Blume–Emery–Griffiths model on the kagome lattice, with J₁, J₃, K₁, h and D

The infinite kagome lattice consists of the integer points (x, y) with x and y not both even, with metric R² = x² + xy + y². Each site has a spin S = 0 or ±1, and H = Σ J SᵢSⱼ + Σ K Sᵢ²Sⱼ² + Σ D Sᵢ² − Σ h Sᵢ, counting each pair once, with couplings labelled by symmetry class.

class | R² | example | pairs per site
1 | 1 | (1,0) to (0,1) | 2
3 | 4 | (0,1) to (2,1), a site at its midpoint | 2

Bound the ground-state energy per site, E₀, for (J₁, J₃, K₁, h, D) = (4, 1, 4, 1, 4), (3, 1, 3, 4, 3), (3, 1, 3, 1, −1), (−6, 6, 4, 16, 5), (4, 3, −4, 1, 9), (−3, 3, 2, 2, 5) and (20, 16, 8, 44, 3).

With spatial averages M = ⟨S⟩, Q = ⟨S²⟩, C = ⟨SᵢSⱼ⟩ and X = ⟨Sᵢ²Sⱼ²⟩, the energy per site is E = 2J₁C₁ + 2J₃C₃ + 2K₁X₁ − hM + DQ. An inequality that holds in every state of a small cluster can be averaged over all the cluster's symmetry images. That makes it a linear constraint on these moments in any configuration, periodic or not. Below, a, b, c, … are the values on a cluster's sites, in order, and brackets give the classes of their pairs. Each step adds a constraint that the last optimum violates, and minimizes E again. The steps were picked from a wider search, with the final certificate known.

For (4, 1, 4, 1, 4), E = −M + 4Q + 8C₁ + 2C₃ + 8X₁. Term by term, E ≥ −11 at the moments (M, Q, C₁, C₃, X₁) = (1, 0, −1, −1, 0).
On the site a (1,0), the integer N = a has ⟨N⟩ = M and ⟨N²⟩ = Q, so N(N−1) ≥ 0 gives L₁ = −M + Q ≥ 0. It was −1 at the last optimum; now linear programming gives E ≥ −10 at (0, 0, −1, −1, 0).
On (0,1), (2,1) [in class 3], (a+b)(a+b+1) ≥ 0 gives L₂ = M + Q + C₃ ≥ 0. It was −1; now E ≥ −17/2 at (1/2, 1/2, −1, −1, 0).
On (1,0), (0,1) [in class 1], (a+b)(a+b−1) ≥ 0 gives L₃ = −M + Q + C₁ ≥ 0. It was −1; now E ≥ −6 at (0, 1, −1, −1, 0).
On the sites of L₃, ab + a²b² ≥ 0 in all 3² states, so L₄ = C₁ + X₁ ≥ 0. It was −1; now E ≥ −1/2 at (1/2, 1/2, 0, −1, 0).
On the sites of L₂, (a+b)(a+b−1) ≥ 0 gives L₅ = −M + Q + C₃ ≥ 0. It was −1; now E ≥ 0 at (0, 0, 0, 0, 0).
The certificate is E = (3/2)L₂ + 2L₃ + 6L₄ + (1/2)L₅ + 2X₁, in which no term is negative. From above, a search of periodic cells suggests S = 0 everywhere. Per cell SᵢSⱼ sums to 0 over 6 and 0 over 6 pairs, which matches the optimum, so E₀ = 0.
Relative to the ordering energy (a uniformly random configuration’s energy minus this one’s), 56/9, the gap went 177%, 161%, 137%, 96%, 8.0%, 0, and dropping one constraint reopens it to 16% (L₂), 96% (L₄) or 8.0% (L₅). Dropping just L₃ costs nothing. For general couplings the multipliers are (D − h)/2 on L₂, D − 2J₃ on L₃, 2J₁ + 2J₃ − D on L₄, (4J₃ + h − D)/2 on L₅ and 2K₁ + D − 2J₁ − 2J₃ on X₁. Varying h alone, the proof holds for 0 ≤ h ≤ 4. Above 4 the structure is beaten by S = +1 where x − y ≡ 0 mod 3; otherwise S = 0 (9-site √3×√3 cell), with moments (1/3, 1/3, 0, 0, 0).

For (3, 1, 3, 4, 3), E = −4M + 3Q + 6C₁ + 2C₃ + 6X₁. With L₁ to L₅, E ≥ −1 at (1, 1, 0, 0, 0).
On the sites of L₃, −a² − b² + a²b² ≥ −1 in all 3² states, so L₆ = 1 − 2Q + X₁ ≥ 0. It was −1; now E ≥ −1/2 at (1/2, 1/2, 0, 0, 0).
On the equilateral triangle a (1,0), b (0,1), c (1,1) [all pairs in class 1], (a+b+c−1)(a+b+c−2) ≥ 0 gives L₇ = 2 − 9M + 3Q + 6C₁ ≥ 0. It was −1; now E ≥ −1/3 at (1/3, 1/3, 0, 0, 0).
The certificate is E + 1/3 = (1/2)L₁ + 5L₄ + 2L₅ + (1/6)L₇ + X₁. Take S = +1 where x − y ≡ 0 mod 3; otherwise S = 0 (9-site √3×√3 cell). Per cell SᵢSⱼ sums to 0 over 18 and 0 over 18 pairs, which matches the optimum, so E₀ = −1/3.
Relative to the ordering energy, 14/3 + 1/3 = 5, the gap went 13%, 3.3%, 0, and dropping one constraint reopens it to 43% (L₄), 30% (L₅) or 3.3% (L₇). Dropping just L₁ costs nothing. The simpler choice of S = 0 everywhere has moments (0, 0, 0, 0, 0), so the certificate's nonzero term is L₇ = 2, and it lies (1/6)·2 = 1/3 above the lower bound.

For (3, 1, 3, 1, −1), E = −M − Q + 6C₁ + 2C₃ + 6X₁. With L₁ to L₇, E ≥ −8/3 at (0, 8/9, −7/9, −8/9, 7/9).
On (0,1), (1,1), (2,1) [ab, bc in class 1; ac in 3], (a+b+c)(a+b+c−1) ≥ 0 gives L₈ = −3M + 3Q + 4C₁ + 2C₃ ≥ 0. It was −20/9; now E ≥ −12/7 at (0, 4/7, −1/7, −4/7, 1/7).
On the sites of L₈, (3a+b+3c)(3a+b+3c−1) ≥ 0 gives L₉ = −7M + 19Q + 12C₁ + 18C₃ ≥ 0. It was −8/7; now E ≥ −8/5 at (2/25, 14/25, −3/25, −12/25, 3/25).
On the sites of L₈, (2a+b+2c)(2a+b+2c−1) ≥ 0 gives L₁₀ = −5M + 9Q + 8C₁ + 8C₃ ≥ 0. It was −4/25; now E ≥ −19/12 at (1/24, 13/24, −1/12, −1/2, 1/12).
On the sites of L₇, −a² − b² − c² + a²b² + a²c² + b²c² ≥ −1 in all 3³ states, so L₁₁ = 1 − 3Q + 3X₁ ≥ 0. It was −3/8; now E ≥ −20/13 at (−2/13, 2/3, −1/3, −20/39, 1/3).
On the sites of L₈, (a+b+c)(a+b+c+1) ≥ 0 gives L₁₂ = 3M + 3Q + 4C₁ + 2C₃ ≥ 0. It was −32/39; now E ≥ −4/3 at (0, 2/3, −1/3, −1/3, 1/3).
The certificate is E + 4/3 = 2L₄ + (2/3)L₈ + (4/3)L₁₁ + (1/3)L₁₂. Take S = −1 where x − y ≡ 0 mod 3; S = +1 for 2; otherwise S = 0 (9-site √3×√3 cell). Per cell SᵢSⱼ sums to −6 over 18 and −6 over 18 pairs, which matches the optimum, so E₀ = −4/3.
Relative to the ordering energy, 2 + 4/3 = 10/3, the gap went 40%, 11%, 8.0%, 7.5%, 6.2%, 0, and dropping one constraint reopens it to 20% (L₄), 4.7% (L₈), 7.5% (L₁₁) or 6.2% (L₁₂). For general couplings the multipliers are 2J₁ − 4J₃ on L₄, 2J₁ − J₃ − 2K₁ − D on L₆, (3J₃ + h)/6 on L₈, (5J₃ + 4K₁ + D − 4J₁)/3 on L₁₁ and (3J₃ − h)/6 on L₁₂. Varying h alone, the proof holds for −3 ≤ h ≤ 3. Above 3 the structure is beaten by S = +1 where x − y ≡ 0 mod 3; otherwise S = 0 (9-site √3×√3 cell), with moments (1/3, 1/3, 0, 0, 0).

For (−6, 6, 4, 16, 5), E = −16M + 5Q − 12C₁ + 12C₃ + 8X₁. With L₁ to L₁₂, E ≥ −50/3 at (2/3, 2/3, 1, 0, 1/3).
On the sites of L₂, (a+b−1)(a+b−2) ≥ 0 gives L₁₃ = 1 − 3M + Q + C₃ ≥ 0. It was −1/3; now E ≥ −97/6 at (1/2, 1/2, 1, 0, 1/6).
On the sites of L₃, −ab + a²b² ≥ 0 in all 3² states, so L₁₄ = −C₁ + X₁ ≥ 0. It was −5/6; now E ≥ −13 at (1/2, 1, 1, −1/2, 1).
On the sites of L₂, −a − b + ab ≥ −1 in all 3² states, so L₁₅ = 1 − 2M + C₃ ≥ 0. It was −1/2; now E ≥ −11 at (0, 1, 1, −1, 1).
On the sites of L₈, (a−b+c)(a−b+c−1) ≥ 0 gives L₁₆ = −M + 3Q − 4C₁ + 2C₃ ≥ 0. It was −3; now E ≥ −27/4 at (5/12, 7/12, 1/4, −1/6, 1/4).
On the sites of L₈, −2a + b − 2c − b² − ab + 2ac − bc + a²b² + b²c² ≥ −2 in all 3³ states, so L₁₇ = 2 − 3M − Q − 2C₁ + 2C₃ + 2X₁ ≥ 0. It was −1/6; now E ≥ −13/2 at (1/2, 1/2, 1/4, 0, 1/4).
The certificate is E + 13/2 = (7/2)L₅ + 5L₁₄ + (7/2)L₁₅ + L₁₆ + (3/2)L₁₇. Take S = +1 at (1,0), (3,0), (0,1), (3,1), (0,3), (1,3); otherwise S = 0, with periods (4,0), (0,4) (12-site 2×2 cell). Per cell SᵢSⱼ sums to 6 over 24 and 0 over 24 pairs, which matches the optimum, so E₀ = −13/2.
Relative to the ordering energy, 62/9 + 13/2 = 241/18, the gap went 76%, 72%, 49%, 34%, 1.9%, 0, and dropping one constraint reopens it to 5.2% (L₅), 1.2% (L₁₄), 22% (L₁₆) or 1.9% (L₁₇). Dropping just L₁₅ costs nothing. As C₁ = 1/4 + (3/4)L₅ − (1/4)L₁₅ − (1/4)L₁₆, any configuration within ε of E₀ has 1/4 − (1/4)ε ≤ C₁ ≤ 1/4 + (3/14)ε.

For (4, 3, −4, 1, 9), E = −M + 9Q + 8C₁ + 6C₃ − 8X₁. With L₁ to L₁₇, E ≥ −8 at (0, 0, 0, 0, 1).
On the sites of L₈, a² + 2b² + c² + 2ab + 2ac + 2bc − a²b² − b²c² ≥ 0 in all 3³ states, so L₁₈ = 2Q + 2C₁ + C₃ − X₁ ≥ 0. It was −1; now E ≥ −5 at (0, 1, 0, −1, 1).
The certificate is E + 5 = L₂ + L₁₅ + 4L₁₈ + 4(1 − X₁). Take S = −1 at (1,0), (3,0), (0,1), (3,1), (0,3), (1,3); otherwise S = +1, with periods (4,0), (0,4) (12-site 2×2 cell). Per cell SᵢSⱼ sums to 0 over 24 and −24 over 24 pairs, which matches the optimum, so E₀ = −5.
Relative to the ordering energy, 22/9 + 5 = 67/9, the gap went 40%, 0, and dropping one constraint reopens it to 40% (L₁₈). Dropping just L₂ or L₁₅ costs nothing. The simpler choice of S = −1 where x − y ≡ 0 mod 3; otherwise S = +1 (9-site √3×√3 cell) has moments (1/3, 1, −1/3, −1/3, 1), so the certificate's nonzero term is L₂ = 1, and it lies 1 above the lower bound.

For (−3, 3, 2, 2, 5), E = −2M + 5Q − 6C₁ + 6C₃ + 4X₁. With L₁ to L₁₈, E ≥ −2/3 at (0, 4/9, 1/9, −4/9, 1/9).
On the sites of L₈, (3a−b+3c)(3a−b+3c−1) ≥ 0 gives L₁₉ = −5M + 19Q − 12C₁ + 18C₃ ≥ 0. It was −8/9; now E ≥ −14/33 at (0, 4/11, 1/33, −4/11, 1/33).
On the sites of L₈, a² + c² − ab + 2ac − bc ≥ 0 in all 3³ states, so L₂₀ = Q − C₁ + C₃ ≥ 0. It was −1/33; now E ≥ −1/3 at (0, 1/3, 0, −1/3, 0).
The certificate is E + 1/3 = (1/2)L₂ + (5/2)L₅ + (1/3)L₁₁ + 3L₁₄ + 3L₂₀. Take S = −1 where y ≡ 0 mod 4; S = +1 for 2; otherwise S = 0 (6-site cell). Per cell SᵢSⱼ sums to 0 over 12 and −4 over 12 pairs, which matches the optimum, so E₀ = −1/3.
Relative to the ordering energy, 46/9 + 1/3 = 49/9, the gap went 6.1%, 1.7%, 0, and dropping one constraint reopens it to 3.1% (L₅), 3.1% (L₁₁), 4.1% (L₁₄) or 1.7% (L₂₀). Dropping just L₂ costs nothing. As Q = 1/3 + (1/2)L₂ + (1/2)L₅ − (1/3)L₁₁ + L₁₄ − L₂₀, any configuration within ε of E₀ has 1/3 − ε ≤ Q ≤ 1/3 + ε.

For (20, 16, 8, 44, 3), E = −44M + 3Q + 40C₁ + 32C₃ + 16X₁. With L₁ to L₂₀, E ≥ −133/6 at (1/6, 5/6, −1/6, −2/3, 2/3).
On a (−1,−1), b (0,−1), c (1,−1), d (−1,0), e (1,0), f (−1,1), g (0,1), k (1,1), add these lines, whose means follow the arrows:
  −4(b + d + e + g) − 14(a + c + f + k) → −72M
  14(a² + k²) + 10(c² + f²) → 48Q
  8(ab + ad + bc + ce + df + ek + fg + gk) + 3(bd + eg) → 70C₁
  14(ac + af + ck + fk) → 56C₃
  3(b²d² + e²g²) → 6X₁
  8cf − 4(bg + de) → 0, in a further class 3′, with R² = 4
Over 3⁸ states the least sum is −12, so L₂₁ = 6 − 36M + 24Q + 35C₁ + 28C₃ + 3X₁ ≥ 0. It was −5/2; now E ≥ −582/29 at (34/87, 2/3, −7/87, −19/87, 1/3).
On the sites of L₈, −2a − b − 2c − b² + ab + 2ac + bc + a²b² + b²c² ≥ −2 in all 3³ states, so L₂₂ = 2 − 5M − Q + 2C₁ + 2C₃ + 2X₁ ≥ 0. It was −16/29; now E ≥ −59/3 at (1/3, 1, −1/3, −1/3, 1).
The certificate is E + 59/3 = (34/3)L₆ + (5/6)L₈ + (2/3)L₁₅ + L₂₁ + (5/6)L₂₂. Take S = −1 where x − y ≡ 0 mod 3; otherwise S = +1 (9-site √3×√3 cell). Per cell SᵢSⱼ sums to −6 over 18 and −6 over 18 pairs, which matches the optimum, so E₀ = −59/3.
Relative to the ordering energy, 82/9 + 59/3 = 259/9, the gap went 8.7%, 1.4%, 0, and dropping one constraint reopens it to 12% (L₆), 8.7% (L₂₁) or 1.4% (L₂₂). Dropping just L₈ or L₁₅ costs nothing. As M = 1/3 + (2/15)L₆ − (1/2)L₈ − (8/15)L₁₅ + (1/15)L₂₁ − (1/6)L₂₂, any configuration within ε of E₀ has 1/3 − (4/5)ε ≤ M ≤ 1/3 + (1/15)ε.

The searches whose results were kept took 0.6 s.